Freezing one spin at a time: a lower bound for a 16-site piece of the square lattice in the Hubbard model

The sites, with one orbital each, lie on a square grid:

 1   2       3   4
 5   6   7   8   9
    10  11  12
    13  14
    15  16

The 21 nearest-neighbour bonds are 1–2, 3–4, 5–6–7–8–9, 10–11–12, 13–14, 15–16, 1–5, 2–6, 3–8, 4–9, 6–10, 7–11, 8–12, 10–13, 11–14, 13–15 and 14–16. The Hamiltonian is H = −t Σ hᵢⱼ + U Σ nᵢ↑nᵢ↓, where hᵢⱼ = Σσ (c†ᵢσ cⱼσ + h.c.) hops along a bond. Here t = 1 and U = 3, so energies are in units of t.

We bound E₀, the lowest energy of this finite lattice model with 14 electrons, from below using only 16×16 matrices.

Bounds are rounded outwards (lower ones down, upper ones up), unless marked “about”. Gaps and percentages come from the printed numbers.

The one-electron levels are ±2.938, ±2.232, ±2.084, ±1.441, ±0.817, ±0.485, ±0.256 and 0 (twice), so 14 free electrons close a shell below a gap of 0.256. Minimizing the one-body part and the interaction separately gives about −20.51. From above, the best determinant found, with Sᶻ = 1, gives −12.335 and a matrix-product state of bond dimension 200 gives E₀ ≤ −13.570, a correlation energy of 1.235.

Every multiplet has a state with seven electrons of each spin. Write H = H↑ + H↓, where H↑ has the up spins' one-body terms and half of the interaction. The down electrons don't move in H↑ (a Falicov–Kimball model), so its minimum is found by freezing them on seven sites, raising those by 1.5, and filling the lowest seven levels. H↓ has the same minimum. There are 11,440 patterns, in 6,226 symmetry classes, and all were bounded in interval arithmetic in 0.5 s. These are the lowest eight and the highest two. A bond is cut if just one of its ends holds a frozen electron.

frozen on | equivalent patterns | bonds cut | moving electrons there | energy ≥
{2, 3, 5, 7, 9, 12, 15} | 1 | 15 | 1.15 | −7.7178
{2, 3, 5, 9, 12, 14, 15} | 1 | 15 | 1.17 | −7.7080
{2, 3, 5, 7, 9, 12, 14} | 1 | 16 | 1.16 | −7.7064
{2, 3, 5, 7, 9, 10, 12} | 1 | 16 | 1.19 | −7.6736
{2, 3, 5, 7, 9, 14, 15} | 1 | 16 | 1.18 | −7.6718
{2, 3, 5, 9, 10, 12, 15} | 1 | 15 | 1.17 | −7.6520
{2, 3, 5, 9, 10, 12, 14} | 1 | 16 | 1.19 | −7.6512
{2, 3, 5, 9, 10, 14, 15} | 1 | 16 | 1.22 | −7.6329
{6, 7, 8, 10, 11, 12, 13} | 1 | 7 | 1.35 | −6.5478
{6, 8, 10, 11, 12, 13, 14} | 1 | 9 | 1.58 | −6.5224

With {2, 3, 5, 7, 9, 12, 15} frozen, the filled levels are −2.641, −1.754, −1.559, −0.920, −0.607, −0.178 and −0.059, and the next is 0.678. Before rounding, the filled levels add up to the table's first energy, so E₀ ≥ 2×(−7.7178) = −15.4356. That closes 73% of the distance from −20.51 to the upper bound and leaves 151% of the correlation energy.

Nothing yet makes the frozen and the moving electrons share one density, as the two spins do at Sᶻ = 0 in any multiplet. Adding Σ wᵢ(nᵢ↑ − nᵢ↓) to H↑ and subtracting it from H↓ leaves H unchanged, and keeps the halves mirror images. A moving electron now pays wᵢ and a frozen one −wᵢ. The table gives mean densities per spin and site for the pattern above, each rounded on its own, and tuned values of w, with w₁ = 0.

equivalent sites | frozen | moving | trial state | w
1 | 0 | 0.77 | 0.46 | 0
2, 5 | 1 | 0.15 | 0.49 | −0.09
3, 9 | 1 | 0.15 | 0.48 | −0.09
4 | 0 | 0.79 | 0.45 | −0.03
6 | 0 | 0.68 | 0.42 | 0.04
7 | 1 | 0.19 | 0.42 | −0.06
8 | 0 | 0.72 | 0.42 | 0.04
10 | 0 | 0.47 | 0.44 | 0.04
11 | 0 | 0.66 | 0.41 | 0.02
12 | 1 | 0.16 | 0.40 | −0.06
13 | 0 | 0.69 | 0.40 | 0
14 | 0 | 0.43 | 0.39 | −0.05
15 | 1 | 0.18 | 0.42 | −0.02
16 | 0 | 0.65 | 0.44 | −0.02

lowest patterns now | bonds cut | filled levels' sum ≥ | Σw over the pattern | energy ≥
{2, 4, 5, 8, 10, 14, 15} | 18 | −7.5608 | −0.2 | −7.3608
{2, 4, 8, 10, 11, 14, 15} | 16 | −7.4492 | −0.09 | −7.3592
{1, 3, 6, 9, 10, 13, 16} | 14 | −7.4782 | −0.12 | −7.3582
{1, 2, 4, 8, 10, 14, 15} | 16 | −7.4674 | −0.11 | −7.3574
{1, 2, 4, 8, 11, 14, 15} | 15 | −7.4848 | −0.13 | −7.3548
{3, 7, 9, 10, 12, 13, 16} | 15 | −7.6347 | −0.28 | −7.3547

So E₀ ≥ 2×(−7.3608) = −14.7216, and the gap shrinks by 38%, to 93% of the correlation energy. For other U and electron numbers N the same steps give:

U | N | a lowest pattern at w = 0 | bonds cut | E₀ ≥ | with tuned w | E₀ ≤ (determinant)
−4 | 14 | {1, 4, 6, 8, 11, 13, 16} | 21 | −40.099 | −39.504 | −36.932
0.5 | 14 | {2, 3, 5, 9, 12, 14, 15} | 15 | −19.348 | −19.025 | −18.884
2 | 14 | {2, 3, 5, 9, 12, 14, 15} | 15 | −16.718 | −16.097 | −14.530
4 | 14 | {2, 3, 5, 7, 9, 12, 15} | 15 | −14.401 | −13.608 | −10.646
8 | 14 | {2, 3, 5, 7, 9, 12, 15} | 15 | −11.741 | −11.003 | −7.200
16 | 14 | {3, 4, 7, 9, 12, 15, 16} | 9 | −10.113 | −9.487 | −5.675
3 | 8 | {2, 10, 12, 16} | 9 | −15.798 | −15.434 | −14.313
3 | 10 | {1, 2, 3, 12, 14} | 9 | −16.479 | −16.007 | −14.299
3 | 12 | {2, 3, 5, 9, 12, 16} | 12 | −16.326 | −15.605 | −13.419
3 | 16 | {1, 3, 7, 9, 10, 12, 14, 15} | 19 | −13.226 | −13.226 | −10.820
3 | 18 | {1, 4, 6, 8, 10, 11, 13, 14, 16} | 15 | −9.436 | −8.722 | −6.335
3 | 20 | {1, 4, 6, 7, 8, 10, 11, 13, 14, 15} | 12 | −4.326 | −3.606 | −1.419